An electron in a layer with image forces and a magnetic field: Temple and Lehmann bounds

In effective atomic units, H = −½ d²/dz² + 0.25/z + 0.03125z² acts in the 1D continuum region 0 < z < 6, with ψ = 0 on both walls. The 1/z term is the repulsion from an image charge. A magnetic field B = 0.25 lies in the plane of the walls, and the momentum along them centres its parabola at z = 0. Enclose E, the lowest level.

Bounds, including intermediate ones, are rounded outwards (lower ones down, upper ones up). Gaps and percentages come from the printed numbers.

If E < ρ ≤ E₂, the second level, then (H − E)(H − ρ) ≥ 0. That gives Temple's E ≥ ⟨H⟩ − variance/(ρ − ⟨H⟩) whenever ⟨H⟩ < ρ. Since 0.25/z + 0.03125z² ≥ 0.236, and the second level without it is at least 0.5483, E₂ ≥ 0.7843. Rounding down, take ρ = 0.78.

Put z = 6x and write ψ = f(x). On 0 < x < 1,
  Hf = [−x f″ + (3 + 81x³)f]/(72x).
The measure is dx, and f needs f(0) = 0 and f(1) = 0. The first four basis functions are
  f₁ = x − x²,  Hf₁ = 5/72 − (1/24)x + (9/8)x³ − (9/8)x⁴
  f₂ = x² − x³,  Hf₂ = −1/36 + (1/8)x − (1/24)x² + (9/8)x⁴ − (9/8)x⁵
  f₃ = x³ − x⁴,  Hf₃ = −(1/12)x + (5/24)x² − (1/24)x³ + (9/8)x⁵ − (9/8)x⁶
  f₄ = x⁴ − x⁵,  Hf₄ = −(1/6)x² + (23/72)x³ − (1/24)x⁴ + (9/8)x⁶ − (9/8)x⁷
i, j | ⟨fᵢ, fⱼ⟩ | ⟨fᵢ, Hfⱼ⟩ | ⟨Hfᵢ, Hfⱼ⟩
1, 1 | 1/30 | 569/30240 | 8867/725760
1, 2 | 1/60 | 629/60480 | 3743/483840
2, 2 | 1/105 | 53/7560 | 52037/7983360
1, 3 | 1/105 | 11/1680 | 45811/7983360
2, 3 | 1/168 | 11/2240 | 42083/7983360
3, 3 | 1/252 | 823/221760 | 160997/34594560
1, 4 | 1/168 | 269/60480 | 35417/7983360
2, 4 | 1/252 | 2381/665280 | 150701/34594560
3, 4 | 1/360 | 17/5940 | 170405/41513472
4, 4 | 1/495 | 59903/25945920 | 132163/34594560

Alone, f₁ has ⟨H⟩ = 569/1008 ≈ 0.564 and variance 0.04788. Subtracting 0.04788/0.216 ≈ 0.222 gives E ≥ 0.342.
The 2×2 secular equation 48384ε² − 80736ε + 28957 = 0 has roots 0.52189 and 1.1468 (rounded up), so E ≤ 0.52189. Lehmann's vector, which maximizes the Temple bound, is near
  f = 2f₁ − f₂ = 2x − 3x² + x³,
  Hf = 1/6 − (5/24)x + (1/24)x² + (9/4)x³ − (27/8)x⁴ + (9/8)x⁵,
with ⟨H⟩ = 205/384 ≈ 0.534 and variance 0.03583. Subtracting 0.03583/0.246 ≈ 0.146 gives E ≥ 0.388.
The 3×3 secular equation 608256ε³ − 2230656ε² + 2368528ε − 712141 = 0 has roots 0.51662, 1.1113 and 2.0395 (rounded up), so E ≤ 0.51662. Lehmann's vector is near
  f = 2f₁ + 3f₂ − 4f₃ = 2x + x² − 7x³ + 4x⁴,
  Hf = 1/18 + (5/8)x − (23/24)x² + (29/12)x³ + (9/8)x⁴ − (63/8)x⁵ + (9/2)x⁶,
with ⟨H⟩ = 16619/31152 ≈ 0.53348 and variance 0.01706. Subtracting 0.01706/0.2465 ≈ 0.06921 gives E ≥ 0.4642.
The 4×4 secular equation ε⁴ − 7.0503108ε³ + 16.122964ε² − 13.913105ε + 3.7700101 ≈ 0 has roots 0.51014, 1.0574, 2.0162 and 3.4667 (rounded up), so E ≤ 0.51014. Lehmann's vector is near
  f = 3f₁ + 9f₂ − 24f₃ + 13f₄ = 3x + 6x² − 33x³ + 37x⁴ − 13x⁵,
  Hf = −1/24 + 3x − (181/24)x² + (307/36)x³ + (149/24)x⁴ − (297/8)x⁵ + (333/8)x⁶ − (117/8)x⁷,
with ⟨H⟩ = 321143/629136 ≈ 0.5104508 and variance 7.3345e-4. Subtracting 7.3345e-4/0.26955 ≈ 0.0027210 gives E ≥ 0.50772.

More polynomials close the gap, which is given relative to Δ = E₂ − E ≈ 0.533:
functions | Ritz upper | Temple with Ritz's vector | Lehmann lower | gap/Δ | seconds
1 | 0.57 | 0.34 | 0.34 | 0.43 | 0.001
2 | 0.53 | 0.35 | 0.38 | 0.28 | 0.002
3 | 0.517 | 0.416 | 0.464 | 0.099 | 0.003
4 | 0.5102 | 0.5049 | 0.5077 | 0.0047 | 0.005
6 | 0.51003 | 0.50959 | 0.50984 | 3.6e-4 | 0.007
8 | 0.5100191 | 0.5100087 | 0.5100153 | 7.1e-6 | 0.01
11 | 0.51001903128 | 0.51001903081 | 0.51001903114 | 2.6e-10 | 0.02

The lower bound that each floor gives, with four functions (the last is min Hψ/ψ for a polynomial with one node):
floor | ρ | Lehmann
potential's minimum | 0.7843 | 0.50779
local energy | 1.043 | 0.50921
At ρ = 0.78, raising the lower bound from 0.5077 to 0.51001903114 closes 93% of the 4-function gap.

The lowest level of H + gz is concave in g, with slope ⟨z⟩. Local-energy bounds put it above 0.5124581 at g = 0.001, above 0.5075766 at g = −0.001 and below 0.5100191 at g = 0. The two chords give 2.4390 ≤ ⟨z⟩ ≤ 2.4425.